Nine protons in the 0h11/2 shell with an attraction in J = 8 pairs alone: bounds on the lowest I = 15/2 level

Nine protons occupy one j = 11/2 orbit, a finite basis of 12 states. In MeV,
H = −n₈,
where n_J counts the pairs of angular momentum J = 0, 2, …, 10. The lowest level thus has as many J = 8 pairs as its quantum numbers permit. Bound E, the lowest of the two levels with total spin I = 15/2.

After allowing for any numerical error, bounds are rounded outwards (lower ones down, upper ones up). Gaps and percentages come from the printed numbers.

⟨H⟩ depends only on the mean n_J ≥ 0, so minimizing it under any conditions that every state obeys bounds E from below. There are 9·8/2 = 36 pairs, so E ≥ 36·(−1) = −36. Written as a sum over pairs, I² fixes X = 6 n₂ + 20 n₄ + 42 n₆ + 72 n₈ + 110 n₁₀ at I(I + 1) + 9·7·j(j + 1) = 255/4 + 9009/4 = 2316. These sum rules give −32.17, at n₀ = 23/6 and n₈ = 193/6.

The square of the rank-k multipole operator (k = 2, …, 11) can't be negative. Recoupled into pairs, it is G_k = 9 + 2 Σ R_k(J) n_J ≥ 0, with R_k(J) = −12{11/2 11/2 J; 11/2 11/2 k} (a 6j symbol). The three holes form pairs too. In a channel of w = 2J + 1 states, reordering the operators counts h_J = n_J + w(1 − 2·9/12) ≥ 0 of them, so n₀ ≥ 1/2, n₂ ≥ 5/2, n₄ ≥ 9/2, n₆ ≥ 13/2, n₈ ≥ 17/2 and n₁₀ ≥ 21/2. With v particles unpaired (the seniority), the quasi-spin Casimir gives n₀ = (9 − v)(5 − v)/24. Only v = 3 occurs here, so n₀ = 1/2.

Of these 17 inequalities the minimum violates ten. Each step imposes the violated one that raises the bound most. Only the closest runners-up are named.
1. Imposing n₁₀ ≥ 21/2 gives E ≥ −16.13, at n₀ = 75/8, n₈ = 129/8 and n₁₀ = 21/2. In its place, G₇ (which was −24) would give −19.88, G₂ (which was −16) would give −22.31 and n₆ ≥ 13/2 would give −28.38.
2. Imposing n₆ ≥ 13/2 gives E ≥ −12.34, at n₀ = 20/3, n₆ = 13/2, n₈ = 37/3 and n₁₀ = 21/2. In its place, G₃ (which was −20) would give −13.11, G₁₁ (which was −9.8) would give −14.05 and n₄ ≥ 9/2 would give −14.88.
3. Imposing n₄ ≥ 9/2 gives E ≥ −11.09, at n₀ = 41/12, n₄ = 9/2, n₆ = 13/2, n₈ = 133/12 and n₁₀ = 21/2. In its place, G₃ (which was −8.6) would give −11.21.
4. Imposing n₀ ≤ 1/2 gives E ≥ −10.82, at n₀ = 1/2, n₂ = 35/11, n₄ = 9/2, n₆ = 13/2, n₈ = 119/11 and n₁₀ = 21/2. In its place, G₇ (which was −7.1) would give −10.88.
Now all 17 hold. The linear program's multipliers give a certificate, in which no term after the first is negative in this sector. Using Σ n_J = 36,
H = −119/11 + (52/33) h₁₀ + (6/11) h₆ + (7/33) h₄ + (1/11) (1/2 − n₀) − (1/66) (X − 2316) ≥ −119/11.
Leaving out one group at a time, the linear program falls to −13.08 without the hole pairs and to −10.88 without seniority, and can spare the even-rank G_k or the odd-rank G_k.

Trial states in this sector bound E from above. One of greatest G₂, with n_J ≈ 0.50, 3.40, 4.53, 7.20, 8.90, 11.47, gives E ≤ −8.89. The best I = 15/2 vector in 7 determinants (7 ms), with n_J ≈ 0.50, 2.88, 4.76, 6.80, 10.51, 10.56, gives E ≤ −10.51. The best vector's excess of 0.31 MeV over −10.82 comes from the certificate's terms (multiplier times value in the unrounded state), led by (6/11)·0.301 for h₆ (53%), (52/33)·0.0568 for h₁₀ (29%) and (7/33)·0.257 for h₄ (18%).

For O of the form a†a†a† (T1) or a†a†a (T2), the three-body terms of O†O + OO† ≥ 0 cancel, which leaves 28 matrix conditions on the n_J, of size ≤ 6. Step 4 satisfies them all, so they gain nothing.
conditions | E ≥ | gap | time
sum rules | −32.17 | 1747% | <1 ms
linear program | −10.82 | 25% | 1 ms
+ T1 | −10.82 | 25% | 20 ms
+ T2 | −10.82 | 25% | 40 ms
Gaps to the upper bound are shares of the 1.24 MeV of binding below −9.27, the mean energy of all states. So −10.82 ≤ E ≤ −10.51 MeV.

Adding ⟨H⟩ ≤ −10.51 and extremizing each n_J encloses its mean in the true lowest state.
J | linear program | + T1, T2
0 | 0.50 to 0.50 | 0.50 to 0.50
2 | 2.50 to 3.30 | 2.50 to 3.30
4 | 4.50 to 5.42 | 4.50 to 5.29
6 | 6.50 to 7.07 | 6.50 to 7.07
8 | 10.51 to 10.82 | 10.51 to 10.82
10 | 10.50 to 10.70 | 10.50 to 10.70